Quantum free energy of scalar vibrations on the Shastry–Sutherland lattice at T = 1/4

The infinite Shastry–Sutherland lattice has sites A, B, C and D in each cell (r₁,r₂). The bonds are A–B, A–B(−1,0), A–C, A–C(0,−1), A–D(−1,−1), B–C, B–D, B–D(0,−1), C–D, C–D(−1,0) and their translates, where a bare letter means cell 0. Each site has one displacement u, with mass 4 on A and 1 on B, C, D and a pinning energy (1/2)u². Bonds have energy ½κ(u − u′)², with κ = 1 on every bond. With ħ and Boltzmann's constant 1, bound W, the excess of the quantum over the classical free energy per mode.

Bounds are rounded outwards (lower ones down, upper ones up), and the gaps between them come from the printed numbers.

W is the mean of g = T ln(sinh y/y), y = 2√x, over the eigenvalues x = ω² of D, the matrix of force constants with each row divided by the mass of its site. As a sum of T ln(1 + x/ν²) over Matsubara frequencies ν, g(x) has derivatives of alternating sign. The absolute entries of D map the site weights (1, 4, 4, 5) to (27/4, 40, 40, 47), at most 10 times as much, so x ≤ 10, and pinning gives x ≥ 1/4.

Site A has five springs to mass 1, so Dᵢᵢ = 3/2 and (D²)ᵢᵢ = (3/2)² + 5×1/4 = 7/2.
Each of the two sites B and C has two springs to mass 4 and three springs to mass 1, so Dᵢᵢ = 6 and (D²)ᵢᵢ = 6² + 2×1/4 + 3×1 = 79/2.
Site D has one spring to mass 4 and four springs to mass 1, so Dᵢᵢ = 6 and (D²)ᵢᵢ = 6² + 1/4 + 4×1 = 161/4.

For k = 0, 1, …, the moments mₖ = ⟨xᵏ⟩ begin 1, 39/8, 491/16, 849/4, 98399/64, 1467089/128, 11156815/128, 344389371/512. The means of (10 − x)xᵏ begin 41/8, 289/16, 757/8, 37441/64, 500891/128, 3514075/128. Those of (x − 1/4)xᵏ begin 37/8, 943/32, 13093/64, 95003/64, 2835779/256, 43160171/512, and with both factors 537/32, 5767/64, 35927/64, 964341/256.

A Gauss, Radau or Lobatto rule replaces the spectrum by a few weighted nodes with the same moments up to order K, fixing none, one or both ends of x's range as nodes. The others are the roots of a polynomial that is orthogonal under the weight which vanishes at those ends. The rule integrates a Hermite interpolant of g, whose remainder has one sign, so rules with a node at 1/4 give lower bounds and the others upper bounds.
K = 1: Lobatto gives (41/78) g(1/4) + (37/78) g(10) ≈ 0.021 + 0.449, so W ≥ 0.470.
   Gauss gives g(39/8), so W ≤ 0.560.
K = 2: Radau gives (443/1812) g(1/4) + 0.7555 g(943/148) ≈ 0.0099 + 0.5168, so W ≥ 0.526.
   Radau gives 0.7914 g(289/82) + (443/2124) g(10) ≈ 0.3439 + 0.1975, so W ≤ 0.542.
K = 3: Lobatto gives 0.18945 g(1/4) + 0.70790 g(5.370) + 0.10265 g(10) ≈ 0.0076 + 0.4261 + 0.0972, so W ≥ 0.5309.
   Gauss, from the roots of 1772x² − 16038x + 23807, gives 0.4341 g(1.871) + 0.5659 g(7.179) ≈ 0.1120 + 0.4226, so W ≤ 0.5346.
K = 4: Radau, from the roots of 318532x² − 3427490x + 7749009, gives 0.117902 g(1/4) + 0.41784830 g(3.2310433) + 0.4642494 g(7.529226) ≈ 0.004759 + 0.169393 + 0.358886, so W ≥ 0.53303.
   Radau, from the roots of 162508x² − 1319978x + 1651665, gives 0.367758 g(1.54526) + 0.5889185 g(6.577285) + 0.043323 g(10) ≈ 0.080477 + 0.412405 + 0.041016, so W ≤ 0.53390.
K = 5: Lobatto, from the roots of x² − 9.71120x + 18.6941, gives 0.09437 g(1/4) + 0.365425 g(2.64591) + 0.517105 g(7.06529) + 0.023103 g(10) ≈ 0.003809 + 0.125976 + 0.381650 + 0.021873, so W ≥ 0.53330.
   Gauss, from the roots of 1629892x³ − 22555990x² + 85763447x − 71854438, gives 0.276384 g(1.16441) + 0.37255 g(4.8206) + 0.35107 g(7.8539) ≈ 0.04715 + 0.20660 + 0.27982, so W ≤ 0.53357.

Gaps are relative to the last row's midpoint, W ≈ 0.534, and K = 9 is skipped.
K | W ≥ | W ≤ | gap/W
6 | 0.533483 | 0.533536 | 0.0099%
7 | 0.533506 | 0.533523 | 0.0032%
8 | 0.5335183 | 0.5335209 | 0.00049%
10 | 0.53351922 | 0.53351947 | 4.7×10⁻⁵%
These rules and 20 exact moments took 0.1 s. The Wigner–Kirkwood series begins 13/16 − 491/720 + 1132/945 − 14057/5400 ≈ −1.275, with growing terms from the second on. Over a range of T, K = 8 gives:
T | W ≥ | W ≤
1 | 0.193501 | 0.193502
1/2 | 0.345621 | 0.345622
1/4 | 0.533518 | 0.533521
1/8 | 0.705331 | 0.705387
1/16 | 0.83395 | 0.83412

The derivatives of √x and ln x alternate too, so the K = 10 rules put the zero-point energy per mode at 1.04929 ≤ ⟨ω⟩/2 ≤ 1.04940. Applied to T ln(2 sinh y), which includes the classical T ln(ω/T), they give the whole free energy per mode, 1.04806 ≤ f ≤ 1.04827.